Bounds on ground-state correlations in the spinless t–V model on the two-leg ladder with flux π at n = 1/3

Spinless fermions move on an infinite one-dimensional lattice with sites A and B in each cell. Each cell's bonds, with the far end's cell offset in brackets, are of two types:
  α: A–A(1), with t = 1; B–B(1), with t = −1
  β (rungs): A–B, with t = 1
Each site has three bonds.

  H = Σ_bonds [−t T_ij + V n_i n_j],

with T_ij = c†_i c_j + h.c. and n_i = c†_i c_i. Here V = 2. There are n = 1/3 fermions per site, or 2/3 per cell, and e is the ground-state energy per site. What can be proved about ⟨n(A0) n(B0)⟩ and ⟨T(A0,B0)⟩ and about other local means, in any ground state averaged over the translations and point symmetries of H? Sites are named by position, so B1 is site B of cell 1.

Bounds and proved ranges are rounded outwards (lower ends down, upper ends up). Percentages and ratios come from the printed numbers.

The state's expectation values (moments) have the given density, and obey four more kinds of constraint. Minimizing and maximizing a mean over all symmetric moments that do so is a semidefinite program, whose dual certifies the range. Symmetries may change signs of c, so within a type a hopping on a bond of opposite t counts with a minus sign.

Positivity: ⟨O†O⟩ ≥ 0 for every O on one bond, and for all linear combinations of the following. Operators are taken from windows: those of radius 0 to 8, counted in bonds, around the sites A0 B0 A1 B1 A2 B2 A3 B3 hold 8, 12, 16, 20, …, 36 and 40 sites. The largest supplies c_i. That of radius 6 supplies n_i; c†_i c_j; c_i c_j; ñ_i c_j. Here a pair i, j is a bond; ñ_i = n_i − ½. Adjoints are included. Positivity is also imposed for all O on the sites A0 B0 A1 B1 A2 B2. These involve 616 moments and give e ≥ −0.5345.

Energy: a ground state lies below every trial state. Uncorrelated sites, filled at random, have energy 1/3. A Hartree–Fock state in a tripled cell (densities that differ by up to 0.42 on equivalent sites) gives e ≤ −0.4735. Matrix-product states of bond dimension 16, 40 and 100 give e ≤ −0.4991, −0.5002 and −0.5003. So the moments' energy is held below −0.5003.

Stationarity: ⟨[H, O]⟩ = 0 for every number-conserving O. A search among O of low degree gave twelve independent equations with no new moments, raising the bound to −0.5325.

Stability: the state is a ground state of H − μN for some chemical potential μ, so ⟨O†[H − μN, O]⟩ ≥ 0. This is imposed for linear combinations of one-site operators from the window of radius 6. Since μ is unknown, they have to conserve N. For Hermitian O it is the sum rule ⟨[O, [H, O]]⟩ ≥ 0:
  O = n(A0) gives ⟨T(A0,B0)⟩ + 2⟨T(A0,A1)⟩ ≥ 0.

The table has the proved ranges as constraints are added, and then as some are weakened again.
constraints | ⟨n(A0) n(B0)⟩ | ⟨T(A0,B0)⟩ | seconds
single bonds and energy | 0.0000 to 0.2499 | −0.333 to 0.667 | <0.1
positivity and energy | 0.0102 to 0.0919 | 0.119 to 0.479 | 12
+ stationarity | 0.0286 to 0.0708 | 0.228 to 0.379 | 9
+ stability | 0.0286 to 0.0708 | 0.228 to 0.379 | 10
all four, with the mean-field ceiling −0.4735 | 0.0223 to 0.0846 | 0.191 to 0.413 | 9
no energy ceiling | 0.0000 to 0.3334 | −0.008 to 0.566 | 9
no energy ceiling and no stability | 0.0000 to 0.3334 | −0.524 to 0.566 | 9
For ⟨n(A0) n(B0)⟩, stationarity narrows the range by 48%. With no ceiling it is 7.9 times as wide. For ⟨T(A0,B0)⟩, stationarity narrows the range by 58%. With no ceiling it is 3.8 times as wide, and there stability cuts 47% of the range.

With all constraints, the proved ranges are these, beside uncertified values.
mean | bonds apart | proved range | best trial state | mean field
⟨T(A0,B0)⟩ | 1 | 0.228 to 0.379 | 0.304 | 0.314
⟨T(A0,A1)⟩ | 1 | 0.392 to 0.487 | 0.452 | 0.451
⟨T(A0,A2)⟩ | 2 | 0.072 to 0.289 | 0.227 | 0.207
⟨T(A0,B2)⟩ | 3 | −0.021 to 0.140 | 0.085 | 0.070
⟨T(A0,A3)⟩ | 3 | −0.130 to 0.125 | 0.016 | 0.014
⟨T(A0,A4)⟩ | 4 | −0.210 to 0.142 | −0.088 | −0.064
⟨n(A0) n(B0)⟩ | 1 | 0.0286 to 0.0708 | 0.0490 | 0.0647
⟨n(A0) n(A1)⟩ | 1 | 0.009 to 0.042 | 0.027 | 0.035
⟨n(A0) n(A2)⟩ | 2 | 0.047 to 0.164 | 0.097 | 0.087
⟨n(A0) n(B1)⟩ | 2 | 0.100 to 0.164 | 0.134 | 0.118
⟨n(A0) n(B2)⟩ | 3 | 0.047 to 0.176 | 0.115 | 0.120
⟨n(A0) n(A3)⟩ | 3 | 0.033 to 0.210 | 0.130 | 0.132
⟨n(A0) n(A4)⟩ | 4 | 0.008 to 0.208 | 0.100 | 0.099
⟨n(A0) n(B3)⟩ | 4 | 0.014 to 0.194 | 0.096 | 0.089

The ranges prove, for instance, ⟨T(A0,A1)⟩ > ⟨T(A0,B0)⟩. They exclude none of the mean-field values. The energy itself is known to 3.9% of the 0.8336 gained over the uncorrelated sites: −0.5325 ≤ e ≤ −0.5003.